A sum of squares for the Majorana–Hubbard model on a graph of six sites and six bonds

The γᵢ are Hermitian, with γᵢγⱼ + γⱼγᵢ = 2δᵢⱼ, and act on 8 states, of both fermion parities. A string is a Hermitian product such as iγ₁γ₂, and squares to 1. Enclose the lowest eigenvalue E₀ of
  (a) H = iγ₁γ₂ + iγ₂γ₃ + iγ₂γ₄ + iγ₃γ₅ + iγ₄γ₅ + iγ₄γ₆ − 2γ₂γ₃γ₄γ₅
  (b) H = 2iγ₁γ₂ + 2iγ₂γ₃ + 2iγ₂γ₄ + 2iγ₃γ₅ + 2iγ₄γ₅ + 2iγ₄γ₆ − γ₂γ₃γ₄γ₅
  (c) H = −iγ₁γ₂ − iγ₂γ₃ − iγ₂γ₄ − iγ₃γ₅ − iγ₄γ₅ − iγ₄γ₆ − γ₂γ₃γ₄γ₅

Bounds are rounded outwards (lower ones down, upper ones up). Unless stated otherwise, percentages come from the rounded numbers as printed.

(a) Giving each term its own lowest eigenvalue, E₀ ≥ −8. The aim is to write the energy as a constant plus squares A†A, whose means cannot be negative. Take
  A₁ = 1 + 2iγ₂γ₃ − 3iγ₃γ₅ − 5γ₂γ₃γ₄γ₅ − γ₂γ₅ + 2γ₂γ₆ + 4iγ₂γ₃γ₅γ₆
    A₁†A₁ = 60 + 10iγ₂γ₃ + 14iγ₃γ₅ − 10γ₂γ₃γ₄γ₅ + 20iγ₄γ₅ + 30iγ₂γ₄ + 20γ₃γ₄γ₅γ₆ + 40iγ₄γ₆
  A₂ = 3iγ₂γ₃ − 10iγ₂γ₄ + 7iγ₃γ₅ − 4γ₁γ₄ + 3γ₃γ₄ − 2iγ₂γ₃γ₅γ₆
    A₂†A₂ = 187 + 18iγ₂γ₄ − 140γ₂γ₃γ₄γ₅ + 80iγ₁γ₂ + 60iγ₂γ₃ − 40γ₃γ₄γ₅γ₆ + 42iγ₄γ₅ − 16iγ₁γ₂γ₃γ₄γ₅γ₆
Let W = 2A₁†A₁ + A₂†A₂, and compare it with the energy term by term:
operator | coefficient in W | in 80H
iγ₁γ₂ | 80 | 80
iγ₂γ₃ | 2·10 + 60 = 80 | 80
iγ₂γ₄ | 2·30 + 18 = 78 | 80
iγ₃γ₅ | 2·14 = 28 | 80
iγ₄γ₅ | 2·20 + 42 = 82 | 80
iγ₄γ₆ | 2·40 = 80 | 80
γ₂γ₃γ₄γ₅ | 2·(−10) − 140 = −160 | −160
γ₃γ₄γ₅γ₆ | 2·20 − 40 = 0 | 0
iγ₁γ₂γ₃γ₄γ₅γ₆ | −16 | 0
1 | 2·60 + 187 = 307 | 0
So 80H = W − 307 + 2iγ₂γ₄ + 52iγ₃γ₅ − 2iγ₄γ₅ + 16iγ₁γ₂γ₃γ₄γ₅γ₆. As ⟨W⟩ ≥ 0 and no string's mean exceeds 1 in size, E₀ ≥ (−307 − 2 − 52 − 2 − 16)/80 = −4.7375.

For an upper bound, start from the uniform mixture with iγ₂γ₃ = −1, iγ₄γ₅ = 1. With c = cos θ and s = sin θ, U = exp(iθG/2) has U†PU = cP + i·sPG if P anticommutes with G. Apply U in turn for
  G = iγ₂γ₅, c₁ = 3/5, s₁ = −4/5
  G = iγ₃γ₄, c₂ = 4/5, s₂ = 3/5
  G = γ₂γ₃γ₅γ₆, c₃ = 24/25, s₃ = −7/25
  G = γ₁γ₃γ₄γ₅, c₄ = 24/25, s₄ = −7/25
Only products of the fixed strings have nonzero means in the starting state, so ⟨iγ₁γ₂⟩ = c₃s₄ = −168/625, ⟨iγ₂γ₃⟩ = −c₁c₂c₄ − s₁s₂c₄ = 0, ⟨iγ₂γ₄⟩ = s₁c₂c₃c₄ − c₁s₂c₃c₄ = −576/625, ⟨iγ₃γ₅⟩ = s₁c₂ − c₁s₂ = −1, ⟨iγ₄γ₅⟩ = c₁c₂c₃ + s₁s₂c₃ = 0, ⟨iγ₄γ₆⟩ = s₃c₄ = −168/625, ⟨γ₂γ₃γ₄γ₅⟩ = c₃c₄ = 576/625. This gives ⟨H⟩ = −168/625 − 576/625 − 1 − 168/625 − 2·(576/625) = −4.3024.

Hence −4.7375 ≤ E₀ ≤ −4.3024, a gap of 10% of the trial energy's depth below the spectrum's mean (at 0). Numerically (uncertified) E₀ ≈ −4.6601, so the upper bound has 82% of the slack. Of the unrounded lower bound's slack in the ground state, in shares rounded to add up, the squares in turn hold 21%, 24%, and the leftover terms 55%.

(b) Term by term, E₀ ≥ −13. Take
  A₁ = 4iγ₂γ₄ − iγ₃γ₅ − iγ₄γ₅ + 2γ₂γ₃γ₄γ₅ − 2γ₂γ₅ − 2γ₂γ₆
    A₁†A₁ = 30 − 8γ₂γ₃γ₄γ₅ + 16iγ₃γ₅ + 16iγ₄γ₅ + 16iγ₄γ₆ + 8iγ₂γ₃ + 8γ₃γ₄γ₅γ₆
  A₂ = 2 + 4iγ₂γ₄ + 2γ₁γ₄ − γ₃γ₄ + iγ₂γ₃γ₅γ₆
    A₂†A₂ = 26 + 16iγ₂γ₄ + 16iγ₁γ₂ + 8iγ₂γ₃ − 8γ₃γ₄γ₅γ₆ − 4iγ₁γ₂γ₃γ₄γ₅γ₆
Let W = A₁†A₁ + A₂†A₂:
operator | in W | in 8H
iγ₁γ₂ | 16 | 16
iγ₂γ₃ | 8 + 8 = 16 | 16
iγ₂γ₄ | 16 | 16
iγ₃γ₅ | 16 | 16
iγ₄γ₅ | 16 | 16
iγ₄γ₆ | 16 | 16
γ₂γ₃γ₄γ₅ | −8 | −8
γ₃γ₄γ₅γ₆ | 8 − 8 = 0 | 0
iγ₁γ₂γ₃γ₄γ₅γ₆ | −4 | 0
1 | 30 + 26 = 56 | 0
So 8H = W − 56 + 4iγ₁γ₂γ₃γ₄γ₅γ₆. Thus E₀ ≥ (−56 − 4)/8 = −15/2 = −7.5.

For an upper bound, start from the state with iγ₁γ₂ = iγ₃γ₅ = iγ₄γ₆ = −1. Apply U in turn for
  G = iγ₂γ₆, c₁ = 4/5, s₁ = 3/5
  G = iγ₅γ₆, c₂ = 12/13, s₂ = −5/13
Then ⟨iγ₁γ₂⟩ = −c₁ = −4/5, ⟨iγ₂γ₃⟩ = 0, ⟨iγ₂γ₄⟩ = −s₁ = −3/5, ⟨iγ₃γ₅⟩ = −c₂ = −12/13, ⟨iγ₄γ₅⟩ = c₁s₂ = −4/13, ⟨iγ₄γ₆⟩ = −c₁c₂ = −48/65, ⟨γ₂γ₃γ₄γ₅⟩ = s₁c₂ = 36/65. This gives ⟨H⟩ = 2·(−4/5) + 2·(−3/5) + 2·(−12/13) + 2·(−4/13) + 2·(−48/65) − 36/65 = −474/65 ≤ −7.2923.

Hence −7.5 ≤ E₀ ≤ −7.2923, a gap of 2.8% of the trial energy's depth below the spectrum's mean (at 0). Numerically E₀ ≈ −7.4434, so the upper bound has 73% of the slack. The squares hold 72%, 28%, and the leftover terms 0%.

(c) Term by term, E₀ ≥ −7. Take
  A₁ = 9 − 3iγ₁γ₂ − 6iγ₂γ₄ − 3iγ₃γ₅ − γ₁γ₃ + 3γ₁γ₄
    A₁†A₁ = 145 − 90iγ₁γ₂ − 90iγ₂γ₄ − 54iγ₃γ₅ − 18γ₁γ₂γ₃γ₅ − 6iγ₂γ₃ + 36γ₂γ₃γ₄γ₅ − 6iγ₁γ₅
  A₂ = 4iγ₂γ₄ + iγ₄γ₅ − 4γ₂γ₃γ₄γ₅ − 3γ₅γ₆
    A₂†A₂ = 42 − 32iγ₃γ₅ + 8iγ₂γ₃ − 6iγ₄γ₆ + 24γ₂γ₃γ₄γ₆
  A₃ = 6 − 3iγ₂γ₃ − 3iγ₄γ₅ − 9γ₂γ₃γ₄γ₅ + γ₁γ₄ − 4iγ₂γ₃γ₅γ₆
    A₃†A₃ = 152 − 90iγ₂γ₃ − 90iγ₄γ₅ − 126γ₂γ₃γ₄γ₅ + 6iγ₁γ₅ − 24γ₂γ₃γ₄γ₆ + 18γ₁γ₂γ₃γ₅ − 72iγ₄γ₆ + 8iγ₁γ₂γ₃γ₄γ₅γ₆
Let W = A₁†A₁ + A₂†A₂ + A₃†A₃:
operator | in W | in 90H
iγ₁γ₂ | −90 | −90
iγ₂γ₃ | −6 + 8 − 90 = −88 | −90
iγ₂γ₄ | −90 | −90
iγ₃γ₅ | −54 − 32 = −86 | −90
iγ₄γ₅ | −90 | −90
iγ₄γ₆ | −6 − 72 = −78 | −90
γ₂γ₃γ₄γ₅ | 36 − 126 = −90 | −90
γ₁γ₂γ₃γ₅ | −18 + 18 = 0 | 0
iγ₁γ₅ | −6 + 6 = 0 | 0
γ₂γ₃γ₄γ₆ | 24 − 24 = 0 | 0
iγ₁γ₂γ₃γ₄γ₅γ₆ | 8 | 0
1 | 145 + 42 + 152 = 339 | 0
So 90H = W − 339 − 2iγ₂γ₃ − 4iγ₃γ₅ − 12iγ₄γ₆ − 8iγ₁γ₂γ₃γ₄γ₅γ₆. Thus E₀ ≥ (−339 − 2 − 4 − 12 − 8)/90 = −73/18 ≥ −4.0556.

For an upper bound, start from the state with iγ₁γ₂ = iγ₃γ₅ = iγ₄γ₆ = 1. Apply U in turn for
  G = iγ₂γ₆, c₁ = 21/29, s₁ = 20/29
  G = iγ₅γ₆, c₂ = 24/25, s₂ = −7/25
Then ⟨iγ₁γ₂⟩ = c₁ = 21/29, ⟨iγ₂γ₃⟩ = 0, ⟨iγ₂γ₄⟩ = s₁ = 20/29, ⟨iγ₃γ₅⟩ = c₂ = 24/25, ⟨iγ₄γ₅⟩ = −c₁s₂ = 147/725, ⟨iγ₄γ₆⟩ = c₁c₂ = 504/725, ⟨γ₂γ₃γ₄γ₅⟩ = s₁c₂ = 96/145. This gives ⟨H⟩ = −21/29 − 20/29 − 24/25 − 147/725 − 504/725 − 96/145 = −2852/725 ≤ −3.9337.

Hence −4.0556 ≤ E₀ ≤ −3.9337, a gap of 3.1% of the trial energy's depth below the spectrum's mean (at 0). Numerically E₀ ≈ −3.9624, so the lower bound has 76% of the slack. The squares hold 5%, 14%, 23%, and the leftover terms 58%.